Building the Kantorovich potential of four electrons on 8 sites of a kagome lattice

A finite lattice model has four electrons, at most one per site. Along two unit vectors at 60°, the sites are A (2,0), B (1,1), C (2,1), D (3,1), E (0,2), F (2,2), G (0,3), H (1,3):

    A
   B C D
  E   F
   G H

The gate-screened pair energy 120(1/r − 1/√(r² + 4)) is rounded to w = 66, 24, 18, 9 at squared distances r² = 1, 3, 4, 7. The mean occupations are ρ = A 0.35, B 0.85, C 0.45, D 0.2, E 0.45, F 0.4, G 0.4, H 0.9. A plan is a mixture of configurations (lists of occupied sites) with these means, and V is the least mean repulsion of any plan. No quantum state with these occupations has less.

The pair energies are
   B  C  D  E  F  G  H
A 66 66 24 18 18  9  9
B    66 18 66 24 24 18
C       66 24 66 18 24
D           9 66  9 18
E             18 66 24
F                24 66
G                   66

Given any potential u on the sites, call a configuration's repulsion minus its sum of u its net energy. If c is the lowest of the 70 net energies, averaging gives V ≥ c + Σ u_i ρ_i. Start from the Hartree potential Σ_{j≠i} w_ij ρ_j, rounded: u = A 118, B 122, C 158, D 104, E 130, F 147, G 132, H 96. The lowest is AEFG, with c = 153 − 118 − 130 − 147 − 132 = −374, so V ≥ −374 + 493.4 = 119.4.

If every lowest configuration has at most k electrons in a set S, but ρ(S) > k, raising u on S by δ gains δ(ρ(S) − k), until a fuller configuration ties. Each step scans many sets for an S with a large gain. It lists the configurations that are lowest, then one that ties with them soonest and its present net energy.
1. S = BEGH has ρ = 2.6 but gets 2 from AEFG. BEFG has 3 there, at 222 − 122 − 130 − 147 − 132 = −309, so δ = 65. Now u = (118, 187, 158, 104, 195, 147, 197, 161), c = −504, V ≥ 158.4.
2. S = ABCFH has ρ = 2.95 but gets 2 from AEFG, BEFG. BCGH has 3 there, at 216 − 187 − 158 − 197 − 161 = −487, so δ = 17. Now u = (135, 204, 175, 104, 195, 164, 197, 178), c = −538, V ≥ 174.55.
3. S = ABCDFH has ρ = 3.15 but gets at most 3 from AEFG, BCGH, BEFG. ABFH has 4 there, at 201 − 135 − 204 − 164 − 178 = −480, so δ = 58. Now u = (193, 262, 233, 162, 195, 222, 197, 236), c = −712, V ≥ 183.25.
4. S = CDEF has ρ = 1.5 but gets 1 from ABFH, BCGH. BCEH has 2 there, at 222 − 262 − 233 − 195 − 236 = −704, so δ = 8. Now u = (193, 262, 241, 170, 203, 230, 197, 236), c = −720, V ≥ 187.25.
5. S = ACDEFGH has ρ = 3.15 but gets 3 from ABFH, BCEH, BCGH. AEFH has 4 there, at 153 − 193 − 203 − 230 − 236 = −709, so δ = 11. Now u = (204, 262, 252, 181, 214, 241, 208, 247), c = −753, V ≥ 188.9.
6. S = CDF has ρ = 1.05 but gets 1 from ABFH, AEFH, BCEH, BCGH. BCFG has 2 there, at 222 − 262 − 252 − 241 − 208 = −741, so δ = 12. Now u = (204, 262, 264, 193, 214, 253, 208, 247), c = −765, V ≥ 189.5.
7. S = ABDEG has ρ = 2.25 but gets 2 from ABFH, AEFH, BCEH, BCFG, BCGH. BDEH has 3 there, at 153 − 262 − 193 − 214 − 247 = −763, so δ = 2. Now u = (206, 264, 264, 195, 216, 253, 210, 247), c = −769, V ≥ 190.
8. S = ABEG has ρ = 2.05 but gets 2 from ABFH, AEFH, BCEH, BCFG, BCGH, BDEH. ABFG has 3 there, at 165 − 206 − 264 − 253 − 210 = −768, so δ = 1. Now u = (207, 265, 264, 195, 217, 253, 211, 247), c = −771, V ≥ 190.05.

The lowest configurations can now be mixed into ρ, and such a plan attains the bound:
probability | configuration | repulsion | sum of u
0.3 | BCGH | 66 + 24 + 18 + 18 + 24 + 66 = 216 | 987
0.2 | BDEH | 18 + 66 + 18 + 9 + 18 + 24 = 153 | 924
0.15 | ABFH | 66 + 18 + 9 + 24 + 18 + 66 = 201 | 972
0.15 | AEFH | 18 + 18 + 9 + 18 + 24 + 66 = 153 | 924
0.1 | BCEH | 66 + 66 + 18 + 24 + 24 + 24 = 222 | 993
0.05 | ABFG | 66 + 18 + 9 + 24 + 24 + 24 = 165 | 936
0.05 | BCFG | 66 + 24 + 24 + 66 + 18 + 24 = 222 | 993
Hence V = 0.3·216 + 0.2·153 + 0.15·201 + 0.15·153 + 0.1·222 + 0.05·165 + 0.05·222 = 190.05, which is 56.64 below the mean field, Σ_{i<j} w_ij ρ_i ρ_j = 246.69. Relative to that 56.64, the gap was 125% initially, 27% after step 2, 4.9% after step 4, 0.97% after step 6 and 0.088% after step 7.